Temple and Lehmann bounds for a power-law potential in the p wave

In the continuum in three dimensions, H = −∇² + V(r) (ħ = 1, mass ½), with V(r) = r³. Bound the lowest level E with ℓ = 1, using N-term polynomials in r times r² e^(−2r) or in r² times r² e^(−0.7r²) as reduced radial functions. Errors are relative to the kinetic energy.

Bounds are rounded outwards (lower ones down, upper ones up), and Temple's parameter ρ is rounded down. Errors and the gap come from the printed numbers.

Temple's bound, E ≥ ⟨H⟩ − σ²/(ρ − ⟨H⟩) with σ² = ⟨H²⟩ − ⟨H⟩², follows from (H − E)(H − ρ) ≥ 0. It needs a ρ above ⟨H⟩ and no higher than the rest of this sector's spectrum. Interval arithmetic shows V ≥ −2.394 + 2.5281r². That harmonic potential, a constant plus b²r² with b = 1.59, adds b(4n + 5) to that constant for n nodes. It therefore has its second level at −2.394 + 1.59·9 ≈ 11.916, so take ρ = 11.9. For reference, node counting gives 6.19185411 < E < 6.19185412, with a kinetic energy near 3.72. The tables give the N-term Ritz upper bound, that state's variance and Temple bound, and Lehmann's lower bound. Brackets give errors from the middle of the node count's interval.

For u = r² e^(−2r), Hu/u = 8/r − 4 + r³. ⟨1/r⟩ = 1 and ⟨r³⟩ = 105/32 = 3.28125, so ⟨H⟩ ≈ 7.28125. The square is 64/r² − 64/r + 16 + 16r² − 8r³ + r⁶, so ⟨H²⟩ ≈ 85.3333 − 64.0000 + 16.0000 + 30.0000 − 26.2500 + 36.9141 ≈ 77.9974 and σ² ≈ 24.981. Temple subtracts 24.981/4.6188 ≈ 5.409.
With u normalized and ru added, the matrices of 1, H and H² are S ≈ [[1, 1.25], [1.25, 1.875]], H ≈ [[7.28125, 9.5625], [9.5625, 18.2656]] and G ≈ [[77.9974, 116.472], [116.472, 328.999]]. From the unrounded entries, Ritz's equation is λ² − 25.6375λ + 132.977 ≈ 0. Lehmann's bound, the best Temple bound in the span, is the root below ρ of det(G − ρH − λ(H − ρS)), here λ² − 47.4413λ + 102.064 ≈ 0.
N | Ritz | its σ² | its Temple bound | Lehmann
1 | 7.29 (30%) | 24.98 | 1.87 (116%) | 1.87 (116%)
2 | 7.23 (28%) | 23.23 | 2.25 (106%) | 2.25 (106%)
3 | 6.56 (9.9%) | 15.9 | 3.58 (70%) | 4.86 (36%)
4 | 6.30 (2.9%) | 5.94 | 5.23 (26%) | 5.80 (11%)
6 | 6.2394 (1.3%) | 5.49 | 5.26 (25%) | 5.95 (6.5%)
8 | 6.203 (0.30%) | 1.05 | 6.01 (4.9%) | 6.135 (1.5%)
At N = 8 (30 ms), the Ritz state's innermost 1% of probability carries 58% of σ², and its outermost 1% carries 27%.

For u = r² e^(−0.7r²), Hu/u = 7 − 1.96r² + r³. ⟨r²⟩ = 25/14 ≈ 1.7857143 and ⟨r³⟩ = 40√35/(49√π) ≈ 2.7247270, so ⟨H⟩ ≈ 6.224727. The square is 49 − 27.44r² + 14r³ + 3.8416r⁴ − 3.92r⁵ + r⁶, so ⟨H²⟩ ≈ 49.00000 − 49.00000 + 38.14618 + 17.15000 − 30.51694 + 14.34949 ≈ 39.1287 and σ² ≈ 0.3815. Temple subtracts 0.3815/5.675 ≈ 0.06722.
Adding r²u gives S ≈ [[1, 1.78571], [1.78571, 4.46429]], H ≈ [[6.22473, 11.5349], [11.5349, 38.0712]] and G ≈ [[39.1287, 78.8464], [78.8464, 381.144]]. From the unrounded entries, Ritz's equation is λ² − 19.3365λ + 81.4796 ≈ 0. Lehmann's is λ² − 22.4586λ + 100.593 ≈ 0.
N | Ritz | its σ² | its Temple bound | Lehmann
1 | 6.225 (0.89%) | 0.381 | 6.157 (0.94%) | 6.157 (0.94%)
2 | 6.205 (0.35%) | 0.172 | 6.174 (0.48%) | 6.179 (0.35%)
3 | 6.19386 (0.054%) | 0.0444 | 6.1860 (0.16%) | 6.1868 (0.14%)
4 | 6.191904 (0.0013%) | 0.00173 | 6.19160 (0.0068%) | 6.19163 (0.0060%)
6 | 6.19185436 (6.6×10⁻⁶%) | 0.0000134 | 6.1918520 (0.000057%) | 6.1918521 (0.000054%)
At N = 6 (50 ms), the Ritz state's innermost 1% of probability carries 7% of σ², and its outermost 1% carries 67%. The node count's ρ = 12.75 would take Lehmann's bound to 6.1918524 (0.000046%).

With ρ = 11.9, the tables give at best 6.1918521 ≤ E ≤ 6.19185436, a gap of 0.000061%.